Beyond T2 with three-electron density matrices: trans-difluorodiazene (FNNF), (8e, 8o)

The model geometry is planar C2h, with these bond lengths in Å: N1–F1, N2–F2 1.35; N1–N2 1.22. Angle: F1–N1–N2 107°. Dihedral: F1–N1–N2–F2 180°. H is the Coulomb Hamiltonian of 8 electrons in the 8 natural orbitals of a ¹Ag CASSCF/def2-SVP solution, with 12 inner orbitals (5 ag, 1 bg, 1 au, 5 bu) kept full. This finite model is defined by its integrals in double precision, and its lower bounds say nothing about the continuum.

Orbitals (C2h labels; main atomic weights):
1 (ag): σ(N1–N2); N 2p 91%
2 (bu): σ(N–F); F 2p 56%, N 2p 40%
3 (ag): σ(N–F); F 2p 69%, N 2p 29%
4 (au): π(N1–N2); N 2p 98%
5 (bg): π*(N1–N2); N 2p 95%
6 (bu): σ*(N–F); F 2p 38%, N 2p 35%
7 (ag): mixed; N 2p 58%, F 2p 25%
8 (bu): σ*(N1–N2); N 2p 70%, N 2s 25%

The determinant Φ with occupations |22220000⟩ lies at −307.3209 hartree. E is H's lowest singlet eigenvalue, in millihartree (mEh) from there, and −E will be called the correlation energy. How much of the gap that the two-electron conditions leave do the four three-electron conditions close, and which of them matter?

Energy bounds are rounded outwards (lower ones down, upper ones up). The gaps and percentages that follow come from the printed numbers, except the last sentence's shares, which are rounded to add up to 100%.

⟨H⟩ is linear in the one- and two-electron density matrices (the moments), so its minimum under conditions that every state obeys is a lower bound, here certified in interval arithmetic. The minimizing moments are called the optimum. With annihilators a, occupations n = a†a and their total N, ⟨B†B⟩ ≥ 0 for any linear combination B of monomials aa (D), a†a† (Q) or a†a (G). For aaa (T1) or a†aa (T2), the three-electron terms cancel in ⟨B†B + BB†⟩ ≥ 0. The moments are spin-invariant, and obey the sum rules ⟨X(N − 8)⟩ = ⟨XS_z⟩ = 0 for X = 1 or a†a.

Full CI (480 ¹Ag functions) gives a state Ψ with the leading weights |22220000⟩ 0.908, |22202000⟩ 0.032, |21120110⟩ 0.016, |12211001⟩ 0.010, |22020200⟩ 0.0082, |20220200⟩ 0.0047. Ψ proves E ≤ −164.5973 and is numerically exact, so a lower bound's gap to that is its own slack. With two-electron moments alone:
conditions | E ≥ | gap | gap over −E | seconds
DQG | −178.31 | 13.7127 | 8.3% | 0.2
DQG+T1 | −168.70 | 4.1027 | 2.5% | 0.5
DQG+T1+T2 | −165.153 | 0.5557 | 0.34% | 2.6

T1 and T2 each ask only that a sum of two squares be positive. With three-electron moments as further unknowns, each square can be held positive alone: ⟨B†B⟩ ≥ 0 for B of type aaa (D3) and a†a†a† (Q3), which add up to T1, and a†aa (E3) and a†a†a (F3), which add up to T2. The sum rules, now also with X = a†a†aa, tie the 56 electron triples to the 28 pairs. The unknowns grow from 334 to 4,418, and the new conditions are matrices of these sizes, by spatial symmetry.
operators | ag | bg | au | bu
D3, Q3, spin 1/2 | 47 | 37 | 37 | 47
D3, Q3, spin 3/2 | 13 | 15 | 15 | 13
E3, F3, spin 1/2 | 144 | 112 | 112 | 144
E3, F3, spin 3/2 | 60 | 52 | 52 | 60

Each line below adds some of them to DQG+T1+T2. An eigenvalue is the least value of a condition's mean square over B with coefficients of norm 1, and the last column has those below −10⁻⁵ of the conditions left out, at the optimum found. That optimum is uncertified. Its three-electron moments do not enter ⟨H⟩ and need not be unique, so one violated inequality can sometimes be mended at no cost, even where the whole condition cannot.
added | E ≥ | gap over −E | share of the DQG+T1+T2 gap closed | seconds | eigenvalues
D3 and Q3 | −165.153 | 0.34% | 0% | 69 | E3 −0.0039, F3 −0.0039
E3 | −164.7313 | 0.081% | 76% | 73 | D3 −0.00002, Q3 −0.00051, F3 −0.00070
F3 | −164.7663 | 0.10% | 70% | 63 | D3 −0.00080, E3 −0.0014
E3 and F3 | −164.6447 | 0.029% | 91% | 89 | D3 −0.00001, Q3 −0.00001
all four | −164.6441 | 0.028% | 92% | 95 | –

With D3 and Q3, the optimum violates F3, for example on orbitals 2, 3 [σ(N–F)] and 7 [mixed]. Take B₁ = a†₃↑a†₇↑a₂↓ and B₂ = a†₂↑a†₃↑a₇↓.
rounded mean of | Ψ | optimum
B₁†B₁ = n₂↓(1−n₃↑)(1−n₇↑) = n₂↓ − n₂↓n₃↑ − n₂↓n₇↑ + n₂↓n₃↑n₇↑ | 0.00972 | 0.00991
B₂†B₂ = (1−n₂↑)(1−n₃↑)n₇↓ | 0.00036 | 0.00022
B₁†B₂ = (1−n₃↑)a†₂↑a†₂↓a₇↓a₇↑ | −0.00178 | −0.00186
In the last column the cross term's size exceeds the Cauchy–Schwarz limit √(0.00991×0.00022) = 0.00148. For B = B₁ + 4B₂, ⟨B†B⟩ = 0.00991 + 16×0.00022 − 8×0.00186 = −0.00145, against 0.00124 in Ψ. T2 lets this pass, because the optimum's ⟨BB†⟩ is about 15, which makes up for it. Imposing this 2×2 block alone gains next to nothing.

With E3, the optimum violates F3, for example on orbitals 1 [σ(N1–N2)], 2, 3 [σ(N–F)], 7 [mixed] and 8 [σ*(N1–N2)]. Take B₁ = a†₇↑a†₈↑a₃↓, B₂ = a†₁↑a†₂↑a₃↓ and B₃ = a†₁↑a†₃↑a₂↓.
rounded mean of | Ψ | optimum
B₁†B₁ = n₃↓(1−n₇↑)(1−n₈↑) = n₃↓ − n₃↓n₇↑ − n₃↓n₈↑ + n₃↓n₇↑n₈↑ | 0.95719 | 0.95700
B₂†B₂ = (1−n₁↑)(1−n₂↑)n₃↓ | 0.00034 | 0.00047
B₃†B₃ = (1−n₁↑)n₂↓(1−n₃↑) | 0.00015 | 0.00021
B₁†B₂ = n₃↓a†₁↑a†₂↑a₈↑a₇↑ | 0.01404 | 0.01420
B₁†B₃ = a†₃↓a₈↑a₇↑a†₁↑a†₃↑a₂↓ = a†₁↑a†₃↑a†₃↓a₈↑a₇↑a₂↓ | −0.00006 | −0.00012
B₂†B₃ = −(1−n₁↑)a†₃↑a†₃↓a₂↓a₂↑ | −0.00011 | −0.00031
For B = B₁ − 45B₂ − 48B₃, the last column gives ⟨B†B⟩ = 0.95700 + 2025×0.00047 + 2304×0.00021 − 90×0.01420 + 96×0.00012 − 4320×0.00031 = −0.21309, against 0.25825 in Ψ. T2 lets this pass, because the optimum's ⟨BB†⟩ is about 6.5, which makes up for it. Imposing this 3×3 block alone gives E ≥ −164.7309, closing 0.3% of the gap of that rung.

With F3, the optimum violates E3, for example on orbitals 2, 3 [σ(N–F)], 4 [π(N1–N2)], 5 [π*(N1–N2)], 6 [σ*(N–F)], 7 [mixed] and 8 [σ*(N1–N2)]. Take B₁ = a†₅↓a₃↓a₂↑, B₂ = a†₅↓a₃↑a₂↓, B₃ = a†₅↓a₇↑a₆↓ and B₄ = a†₄↓a₈↓a₈↑.
rounded mean of | Ψ | optimum
B₁†B₁ = n₂↑n₃↓(1−n₅↓) = n₂↑n₃↓ − n₂↑n₃↓n₅↓ | 0.92858 | 0.92831
B₂†B₂ = n₂↓n₃↑(1−n₅↓) | 0.92815 | 0.92788
B₃†B₃ = (1−n₅↓)n₆↓n₇↑ | 0.00865 | 0.00875
B₄†B₄ = (1−n₄↓)n₈↑n₈↓ | 0.00068 | 0.00074
B₁†B₂ = (1−n₅↓)a†₂↑a†₃↓a₃↑a₂↓ | −0.00820 | −0.00826
B₁†B₃ = (1−n₅↓)a†₂↑a†₃↓a₇↑a₆↓ | 0.05825 | 0.05823
B₁†B₄ = a†₂↑a†₃↓a₅↓a†₄↓a₈↓a₈↑ = −a†₂↑a†₃↓a†₄↓a₈↓a₈↑a₅↓ | −0.00002 | −0.00017
B₂†B₃ = (1−n₅↓)a†₂↓a†₃↑a₇↑a₆↓ | −0.06652 | −0.06672
B₂†B₄ = a†₂↓a†₃↑a₅↓a†₄↓a₈↓a₈↑ = −a†₂↓a†₃↑a†₄↓a₈↓a₈↑a₅↓ | 0.00002 | 0.00000
B₃†B₄ = a†₆↓a†₇↑a₅↓a†₄↓a₈↓a₈↑ = −a†₄↓a†₆↓a†₇↑a₈↓a₈↑a₅↓ | 0.00003 | −0.00069
For B = B₁ − B₂ − 14B₃ − 11B₄, the last column gives ⟨B†B⟩ = 0.92831 + 0.92788 + 196×0.00875 + 121×0.00074 + 2×0.00826 − 28×0.05823 + 22×0.00017 − 28×0.06672 + 22×0.00000 − 308×0.00069 = −0.03013, against 0.16737 in Ψ. T2 lets this pass, because the optimum's ⟨BB†⟩ is about 122, which makes up for it. Imposing this 4×4 block alone gains next to nothing.

The optima can be compared with Ψ. In this selection, n with no arrow counts both spins, and S is an orbital's spin.
rounded mean of | Ψ | all four | DQG+T1+T2 | DQG
n₁ | 1.977 | 1.977 | 1.976 | 1.973
n₂ | 1.962 | 1.962 | 1.962 | 1.960
n₃ | 1.955 | 1.955 | 1.955 | 1.950
n₄ | 1.916 | 1.916 | 1.916 | 1.905
n₅ | 0.083 | 0.083 | 0.084 | 0.095
n₆ | 0.048 | 0.048 | 0.049 | 0.052
n₇ | 0.035 | 0.035 | 0.035 | 0.039
n₈ | 0.023 | 0.023 | 0.024 | 0.027
a†₅↑a†₅↓a₄↓a₄↑ | −0.180 | −0.180 | −0.180 | −0.187
a†₆↑a†₆↓a₃↓a₃↑ | −0.092 | −0.092 | −0.093 | −0.109
a†₆↑a†₆↓a₂↓a₂↑ | −0.070 | −0.070 | −0.070 | −0.074
S₆·S₇ | −0.013 | −0.013 | −0.013 | −0.009
S₂·S₃ | −0.013 | −0.013 | −0.013 | −0.009

So −164.6441 ≤ E ≤ −164.5973. The three-electron conditions divide the gap by about 0.5557/0.0468 = 12, for 37 times the run time. What is left is the sum of the certificate's squares in Ψ. In the one found, before rounding, E3 holds 50%, F3 holds 47% and the others 3%.